Consistent marginals for the spin-3/2 XXZ chain with off-diagonal exchange

Each site n ∈ ℤ has a spin Sₙ of length 3/2 (ħ = 1), and

H = Σₙ [SˣₙSˣₙ₊₁ + SʸₙSʸₙ₊₁ + 2 SᶻₙSᶻₙ₊₁ + 0.25 (SᶻₙSˣₙ₊₁ + SˣₙSᶻₙ₊₁)].

Bound the ground-state energy per site, e, by requiring a cluster's density matrix to look translation invariant.

Gaps and percentages come from the printed, rounded numbers, unless stated otherwise.

On S₁S₂S₃, sharing each term equally among its copies gives

K = (1/2) (Sˣ₁Sˣ₂ + Sʸ₁Sʸ₂ + Sˣ₂Sˣ₃ + Sʸ₂Sʸ₃) + Sᶻ₁Sᶻ₂ + Sᶻ₂Sᶻ₃ + (1/8) (Sᶻ₁Sˣ₂ + Sˣ₁Sᶻ₂ + Sᶻ₂Sˣ₃ + Sˣ₂Sᶻ₃),

whose translates add up to H. The lowest of the 64 levels of K is −4.9407. So e ≥ −4.9407 (bounds are verified and rounded outwards). Averaged over translations, the true state has the same reduced density matrix (marginal) on S₁S₂ and S₂S₃, and minimizing ⟨K⟩ under that condition raises the bound to −4.8600. To see what matters, each row below requires one more operator to have the same mean on all its copies in the cluster. Each was picked for its gain and simplicity, from up to 13 tried at that step.

operator | copies' means in the previous optimal density matrix | e ≥ | part of the full gain so far | lost if only this row is dropped (from unrounded values)
(Sᶻₙ)² | 2.083, 2.007, 2.083 | −4.9221 | 23% | 69%
SᶻₙSˣₙ₊₁ | −0.35, −0.55 | −4.89461 | 57% | 1%
SᶻₙSˣₙ₊₁ + SˣₙSᶻₙ₊₁ | −1.01, −0.86 | −4.8806 | 74% | 0.2%
Sˣₙ(Sᶻₙ₊₁)³ | −1.000, −0.977 | −4.8772 | 79% | 0.7%
(Sᶻₙ)³Sˣₙ₊₁ | −0.966, −0.974 | −4.8765 | 80% | 1%
(Sˣₙ)² | 0.875, 0.893, 0.875 | −4.8762 | 80% | 0.5%
(Sᶻₙ)²(Sˣₙ₊₁)² | 1.726, 1.714 | −4.8758 | 80% | 0.5%

The multipliers of these conditions add terms that cancel between translates. Rounded, they give the certificate

K′ = 0.5 (Sˣ₁Sˣ₂ + Sʸ₁Sʸ₂) + 0.5 (Sˣ₂Sˣ₃ + Sʸ₂Sʸ₃) + Sᶻ₁Sᶻ₂ + Sᶻ₂Sᶻ₃ + 0.35 (Sᶻ₁Sˣ₂ + Sˣ₁Sᶻ₂) − 0.1 (Sᶻ₂Sˣ₃ + Sˣ₂Sᶻ₃) + 0.5 (Sᶻ₁)² − 1.15 (Sᶻ₂)² + 0.65 (Sᶻ₃)² − 0.5 Sᶻ₁Sˣ₂ + 0.5 Sᶻ₂Sˣ₃ − 0.15 Sˣ₁(Sᶻ₂)³ + 0.15 Sˣ₂(Sᶻ₃)³ + 0.2 (Sᶻ₁)³Sˣ₂ − 0.2 (Sᶻ₂)³Sˣ₃ − 0.15 (Sˣ₂)² + 0.15 (Sˣ₃)² + 0.05 (Sᶻ₁)²(Sˣ₂)² − 0.05 (Sᶻ₂)²(Sˣ₃)².

The lowest of the 64 levels of K′ is −4.8803. So e ≥ −4.8803. The last row's −4.8758 uses the multipliers before rounding, and the full −4.8600 uses all the conditions, in separate certificates.

Matrix-product states of bond dimension χ give e ≤ −4.840 (χ = 2), −4.845 (χ = 4) and −4.846 (χ = 8 to 32). The best product state found has −4.633, so the correlation energy is about 0.213. The table's three lower bounds impose no condition, equal means for the terms of H, and equal marginals. The gap from the third to −4.846 is given relative to the correlation energy.

cluster | states | no condition | terms of H | marginals | gap | time
S₁S₂ | 16 | −5.363 | −5.363 | −5.363 | 243% | 0.02 s
S₁S₂S₃ | 64 | −4.9407 | −4.9407 | −4.8600 | 6.6% | 0.07 s
S₁…S₄ | 256 | −4.911 | −4.858 | −4.857 | 5.2% | 6 s

Hence −4.857 ≤ e ≤ −4.846. The lower bound comes from the marginals on S₁…S₄, by a separate certificate that is not printed. On S₁…S₄, operators outside H close 8% of the gap left at −4.858.

uncertified mean (a selection) | optimum on 3 spins | on 4 | trial state
SˣₙSˣₙ₊₁ + SʸₙSʸₙ₊₁ | −0.622 | −0.607 | −0.557
SᶻₙSᶻₙ₊₁ | −2.014 | −2.020 | −2.038
SᶻₙSˣₙ₊₁ + SˣₙSᶻₙ₊₁ | −0.837 | −0.835 | −0.855
(Sᶻₙ)² | 2.069 | 2.074 | 2.089
SᶻₙSˣₙ₊₁ | −0.419 | −0.417 | −0.427
Sˣₙ(Sᶻₙ₊₁)³ | −0.884 | −0.879 | −0.903
(Sᶻₙ)³Sˣₙ₊₁ | −0.884 | −0.879 | −0.903
(Sˣₙ)² | 0.860 | 0.870 | 0.864

The optimum has entropy 1.20 bits on S₁S₂S₃ but 1.36 on S₁S₂, a drop that no translation-invariant state can have. On S₁…S₄ the drop is 1.3 bits.

With coefficient g on O = SᶻₙSˣₙ₊₁ + SˣₙSᶻₙ₊₁, equal marginals within S₁S₂S₃ and freshly optimized trial states with χ ≤ 16 give:

g | e ≥ | e ≤ | product state | gap | ⟨O⟩ at the optimum | in the trial state
0.125 | −4.780 | −4.763 | −4.535 | 7.5% | −0.442 | −0.458
0.25 | −4.8600 | −4.846 | −4.633 | 6.6% | −0.837 | −0.855
0.375 | −4.986 | −4.973 | −4.781 | 6.8% | −1.156 | −1.166
0.5 | −5.146 | −5.134 | −4.966 | 7.1% | −1.389 | −1.399
0.75 | −5.5340 | −5.5255 | −5.4031 | 6.9% | −1.692 | −1.701